Partition function of an Ising spin glass on a random cubic graph

Spins σ = ±1 on sites a to h have H = −ΣJσσ′ over 12 bonds.
J = 1: ab, ac, af, bh, cd, cg, dg, dh, ef, eg, fh
J = −1: be
Bound ln Z at kT = 2.

Bounds are rounded outwards (lower ones down, upper ones up), and the gaps between them come from the printed numbers.

As a trial state, keep only the tree ac, af, bh, cd, cg, eg, fh. Correlations multiply along it, with t = tanh(1/2) = 0.4621, so the other bonds' J⟨σσ⟩ are: ab via fh, t³; be via hfacg, −t⁶; dg via c, t²; dh via caf, t⁴; ef via gca, t⁴. Gibbs–Bogoliubov adds (t² + t³ + 2t⁴ − t⁶)/T to 8 ln 2 + 7 ln cosh(1/2), so ln Z ≥ 6.582. Retuning the tree's correlations gives 6.744, with cd moving most, to 0.78.

If a random tree contains each bond with probability ρ, then H is the mean of tree models with couplings J/ρ, and convexity bounds ln Z from above. With the two trees
ab, af, bh, cd, dg, dh, eg
ac, af, be, cd, cg, ef, fh
equally likely, ln Z ≤ 8 ln 2 + 5 ln cosh(1) + 2 ln cosh(1/2) ≤ 7.955. Over all 363 spanning trees, ρ is the effective resistance: 6/11 on cd, cg, dg; 19/33 on ab, af, be, bh, ef, fh; 7/11 on ac, dh, eg. That gives 7.857.

Any n sites can hold Σρ ≤ n − 1, and within that limit the best ρ evens out |J|/ρ. The densest part is the whole graph, with Σ|J| = 12 for seven tree bonds. So ln Z ≤ 8 ln 2 + 7 ln cosh(6/7) ≤ 7.853, whatever the signs.

Splitting Z by the relative signs of some spins merges them into one, which feels the sum of their fields. Each line bounds one branch's ln Z with its own best ρ, after any constant ΣJσσ′/T among the merged spins.
b = f: field 2a + 2h; 7 ln 2 + 2 ln cosh(1) + 3 ln cosh(5/6) + ln cosh(1/2) ≤ 6.7793
b = −f: field −2e; 7 ln 2 + ln cosh(1) + 2 ln cosh(3/4) + 3 ln cosh(1/2) ≤ 6.1627
b = f = a: field c + 2h; 1 + 6 ln 2 + ln cosh(1) + 3 ln cosh(5/6) + ln cosh(1/2) ≤ 6.6524
b = f = −a: field −c + 2h; −1 + 6 ln 2 + ln cosh(1) + 3 ln cosh(5/6) + ln cosh(1/2) ≤ 4.6524
b = −f = a: field c − 2e; 6 ln 2 + ln cosh(1) + 3 ln cosh(5/6) + ln cosh(1/2) ≤ 5.6524
b = −f = −a: field −c − 2e; 6 ln 2 + ln cosh(1) + 3 ln cosh(5/6) + ln cosh(1/2) ≤ 5.6524
b = f = a = d: field 2c + g + 3h; 1 + 5 ln 2 + ln cosh(3/2) + 2 ln cosh(1) + ln cosh(1/2) ≤ 6.309
b = f = a = −d: field −g + h; 1 + 5 ln 2 + 4 ln cosh(1/2) ≤ 4.947
b = f = −a = d: field g + 3h; −1 + 5 ln 2 + ln cosh(3/2) + 3 ln cosh(1/2) ≤ 3.682
b = f = −a = −d: field −2c − g + h; −1 + 5 ln 2 + 2 ln cosh(1) + 2 ln cosh(1/2) ≤ 3.574
b = −f = a = d: field 2c − 2e + g + h; 5 ln 2 + 3 ln cosh(7/6) + ln cosh(1/2) ≤ 5.285
b = −f = a = −d: field −2e − g − h; 5 ln 2 + 2 ln cosh(1) + 2 ln cosh(1/2) ≤ 4.574
b = −f = −a = d: field −2e + g + h; 5 ln 2 + 2 ln cosh(1) + 2 ln cosh(1/2) ≤ 4.574
b = −f = −a = −d: field −2c − 2e − g − h; 5 ln 2 + 3 ln cosh(7/6) + ln cosh(1/2) ≤ 5.285
The table sums Z over these branches and those of further splits, giving each its own retuned tree for the lower bound. The spins are picked greedily for the upper bound, in an untimed search. Gaps are relative to ln Z − 8 ln 2, which by enumeration is 1.534.
spins merged | ln Z ≥ | ln Z ≤ | gap | time
bf | 6.989 | 7.211 | 14% | 0.06 s
bfa | 6.980 | 7.279 | 19% | 0.1 s
bfad | 7.056 | 7.211 | 10% | 0.1 s
bfadg | 7.079 | 7.080 | 0.065% | 0.02 s

Of one ring of 3 bonds, none is frustrated; of three rings of 4 bonds, abef and befh are frustrated. Enumeration gives the levels −10 (×2), −8 (×4), −6 (×10), −4 (×34), … and ln Z = 7.079. Bethe's choice ρ = 1 gives 6.987, which the bounds already show to be too low. At other temperatures, without branching, ln Z is bounded as follows.
T | tree ≥ | exact | reweighted ≤
8 | 5.60 | 5.64 | 5.71
4 | 5.78 | 5.93 | 6.17
1 | 10.95 | 11.04 | 12.92
1/2 | 20.72 | 20.73 | 24.71